LiB⁷⁺ at a bond length of 1, 3pσ state: a lower bound for an excited state, by cutting at its nodes

An electron moves around two fixed nuclei on the z axis: A, of charge 5, at z = −0.5, and B, of charge 3, at z = 0.5. The boron nucleus is A, not B. The electron's distances are a from A and b from B. In atomic units, without the constant Coulomb energy between A and B,
  H = −∇²/2 + V, with V = −5/a − 3/b.
Use the prolate spheroidal coordinates λ = a + b and μ = a − b, and let p = λ² − μ², so that λ ≥ 1, −1 ≤ μ ≤ 1 and V = 4μ/p − 16λ/p. The eigenfunctions with angular momentum 0 about the axis can be taken to be a function of λ times a function of μ. E is the energy of the one with one node in λ and one node in μ, named here by its united-atom limit. Numerically, E ≈ −3.69690 (computed). The task is to prove E ≥ −3.7 without a basis set.

On functions of λ and μ, 0.5p(H + 3.7) acts as the sum of
  L = −(λ² − 1)∂²/∂λ² − 2λ∂/∂λ + 1.85λ² − 8λ and
  M = −(1 − μ²)∂²/∂μ² + 2μ∂/∂μ + 2μ − 1.85μ².
Let F be L's eigenvalue with one node, and G be M's with one node. If −3.7 is replaced by a higher energy, F + G falls, because p > 0, and it vanishes at E. So the claim is that F + G ≥ 0. Numerically F ≈ −1.36826 and G ≈ 1.37564, so the two lower bounds can afford to lose 0.00738 between them.

To bound an eigenvalue with n nodes, cut the range at any n points. Vanishing there is n conditions, so by the min–max principle the eigenvalue is at least the lowest of the pieces' own lowest eigenvalues, for functions that vanish at the cuts. Nothing is lost if the cuts are at the true nodes. By Barta's inequality, a piece's lowest eigenvalue is at least the infimum of w = Lφ/φ, or Mφ/φ, for any smooth φ that is positive inside it. Take φ to be exp(−S) times a factor that vanishes at the cuts, with separate coefficients in S on each piece. Each round works on one variable, and first tries moving its cuts, if any are free to move. If there are none, or that wins back too little of the loss, it adds a term instead. The terms to try are drawn at random from a short list, with some constants sized from the computed mean of λ on its outermost piece. They are judged by the total over the pieces, since moving the cuts can share out a gain. Optimized values are only computed. The losses come from the printed numbers, as does the final percentage, which is rounded up.

A hydrogen-like 3p orbital with this energy has its radial node at r ≈ 0.735. At that distance from the axis in the midplane, λ = √(1 + 4r²), so first cut at λ = 1.8.
On 1 ≤ λ ≤ 1.8, with φ = (1.8 − λ) exp(−αλ),
  w = −α²(λ² − 1) + (2α − 8)λ + 1.85λ² − 2α(λ² − 1)/(1.8 − λ) + 2λ/(1.8 − λ).
The best choice is α ≈ 0.666, for which inf w ≈ −2.51.
On λ ≥ 1.8, with φ = (λ − 1.8) exp(−αλ),
  w = −α²(λ² − 1) + (2α − 8)λ + 1.85λ² + 2α(λ² − 1)/(λ − 1.8) − 2λ/(λ − 1.8).
The best choice is α ≈ 1.08, for which inf w ≈ −0.84.

First cut μ at the node of the united atom's spherical harmonic, μ = 0.
On −1 ≤ μ ≤ 0, with φ = −μ exp(−αμ),
  w = 2α(1 − μ²)/μ + 2 − α²(1 − μ²) + (2 − 2α)μ − 1.85μ².
The best choice is α ≈ 0.000, for which inf w ≈ −1.8.
On 0 ≤ μ ≤ 1, with φ = μ exp(−αμ),
  w = 2α(1 − μ²)/μ + 2 − α²(1 − μ²) + (2 − 2α)μ − 1.85μ².
The best choice is α ≈ 0.001, for which inf w ≈ 2.1.

Round 1. The bounds lose 1.1 on F and 3.2 on G, so work on G. The lowest piece is −1 ≤ μ ≤ 0. A piece's level rises as it shrinks, so adjust the cut numerically, towards equal bounds. Rounded, the new cut is at μ = −0.41, and inf w on the pieces is 0.53 and 0.58.

Round 2. The bounds lose 1.1 on F and 0.85 on G, so work on F. The lowest piece is 1 ≤ λ ≤ 1.8. A piece's level rises as it shrinks, so adjust the cut numerically, towards equal bounds. Rounded, the new cut is at λ = 1.67, and inf w on the pieces is −1.69 and −1.71.

Round 3. The bounds lose 0.34 on F and 0.85 on G, so work on G. An attempt to move the cut gains little. The piece whose bound is furthest below its own computed level is −0.41 ≤ μ ≤ 1, where the best S is about 0.493μ, for which w is 2.01, 2.16, 2.03, 1.60 and 0.88 at μ = −0.3, 0, 0.3, 0.6 and 0.9. Try another term in S:
  term | inf w on each piece
  μ⁶ | 0.80, 1.00
  μ⁴ | 0.85, 1.18
  ln(2 − μ) | 0.91, 1.38
  μ² | 0.90, 1.46
  ln(2 + μ) | 0.87, 1.40
Keep μ², which has the highest total, so that S = αμ + βμ².

Round 4. The bounds lose 0.34 on F and 0.48 on G, so work on G. The lowest piece is −1 ≤ μ ≤ −0.41. A piece's level rises as it shrinks, so adjust the cut numerically, towards equal bounds. Rounded, the new cut is at μ = −0.467, and inf w on the pieces is 1.3683 and 1.3656.

Round 5. The bounds lose 0.34 on F and 0.010 on G, so work on F. An attempt to move the cut gains little. The piece whose bound is furthest below its own computed level is λ ≥ 1.67, where the best S is about 1.1λ, for which w is 18.47, −0.81, −1.71, 2.60 and 30.96 at λ = 1.7, 2.2, 3.1, 5.5 and 10. Try another term in S:
  term | inf w on each piece
  ln(λ) | −1.596, −1.154
  ln(5 + λ) | −1.603, −1.449
  λ² | −1.608, −1.711
On the unbounded piece, λ² or λ³ would send w to −∞, so neither is ever used there, and the last entry in such a row is just the old bound.
Keep ln(λ), which has the highest total, so that S = αλ + β ln(λ).

Round 6. The bounds lose 0.23 on F and 0.010 on G, so work on F. The lowest piece is 1 ≤ λ ≤ 1.67. A piece's level rises as it shrinks, so adjust the cut numerically, towards equal bounds. Rounded, the new cut is at λ = 1.645, and inf w on the pieces is −1.411 and −1.409.

Round 7. The bounds lose 0.043 on F and 0.010 on G, so work on F. An attempt to move the cut gains little. The piece whose bound is furthest below its own computed level is λ ≥ 1.645, where the best S is about 1.284λ − 0.526 ln(λ), for which w is −1.228, −1.292, −1.406, −0.659 and 6.819 at λ = 1.7, 2.2, 3.1, 5.4 and 10. Try another term in S:
  term | inf w on each piece
  ln(1 + λ) | −1.404, −1.332
  1/λ | −1.404, −1.334
  λ³ | −1.405, −1.409
Keep ln(1 + λ), which has the highest total, so that S = αλ + β ln(λ) + γ ln(1 + λ).

Round 8. The bounds lose 0.036 on F and 0.010 on G, so work on F. The lowest piece is 1 ≤ λ ≤ 1.645. A piece's level rises as it shrinks, so adjust the cut numerically, towards equal bounds. Rounded, the new cut is at λ = 1.64065, and inf w on the pieces is −1.37040 and −1.37042.

Round 9. The bounds lose 0.0022 on F and 0.010 on G, so work on G. An attempt to move the cut gains little. The piece whose bound is furthest below its own computed level is −0.467 ≤ μ ≤ 1, where the best S is about 0.4699μ − 0.198μ², for which w is 2.556, 1.438, 1.366, 1.371 and 1.368 at μ = −0.4, −0.1, 0.3, 0.6 and 0.9. Try another term in S:
  term | inf w on each piece
  ln(2 + μ) | 1.37279, 1.37488
  μ⁴ | 1.37312, 1.37061
  1/(2 + μ) | 1.37257, 1.37448
  ln(2 − μ) | 1.37341, 1.37077
Keep ln(2 + μ), which has the highest total, so that S = αμ + βμ² + γ ln(2 + μ).

The bounds are now about −1.37042 and 1.37279, whose sum is safely positive. So it is enough to prove F ≥ −1.372 and G ≥ 1.372. On each piece, try subsets of the terms, and keep the fewest that leave room for rounding. Round their coefficients one at a time, optimizing the rest again. With these rounded coefficients, each piece's inequality is one for a polynomial on an interval, and is proved by Bernstein subdivision:
  1 ≤ λ ≤ 1.64065: φ = (1.64065 − λ) exp(−S) with S = 1.3789λ − 0.05 ln(λ) − ln(1 + λ) gives w ≥ −1.372
  λ ≥ 1.64065: φ = (λ − 1.64065) exp(−S) with S = 1.36λ − 0.118 ln(λ) − 0.84 ln(1 + λ) gives w ≥ −1.372
  −1 ≤ μ ≤ −0.467: φ = (−0.467 − μ) exp(−S) with S = 0.511μ − 0.162μ² − 0.1 ln(2 + μ) gives w ≥ 1.372
  −0.467 ≤ μ ≤ 1: φ = (0.467 + μ) exp(−S) with S = 0.65μ − 0.224μ² − 0.4 ln(2 + μ) gives w ≥ 1.372
Hence F + G ≥ 0, and E ≥ −3.7, which is within 0.084% of the computed E.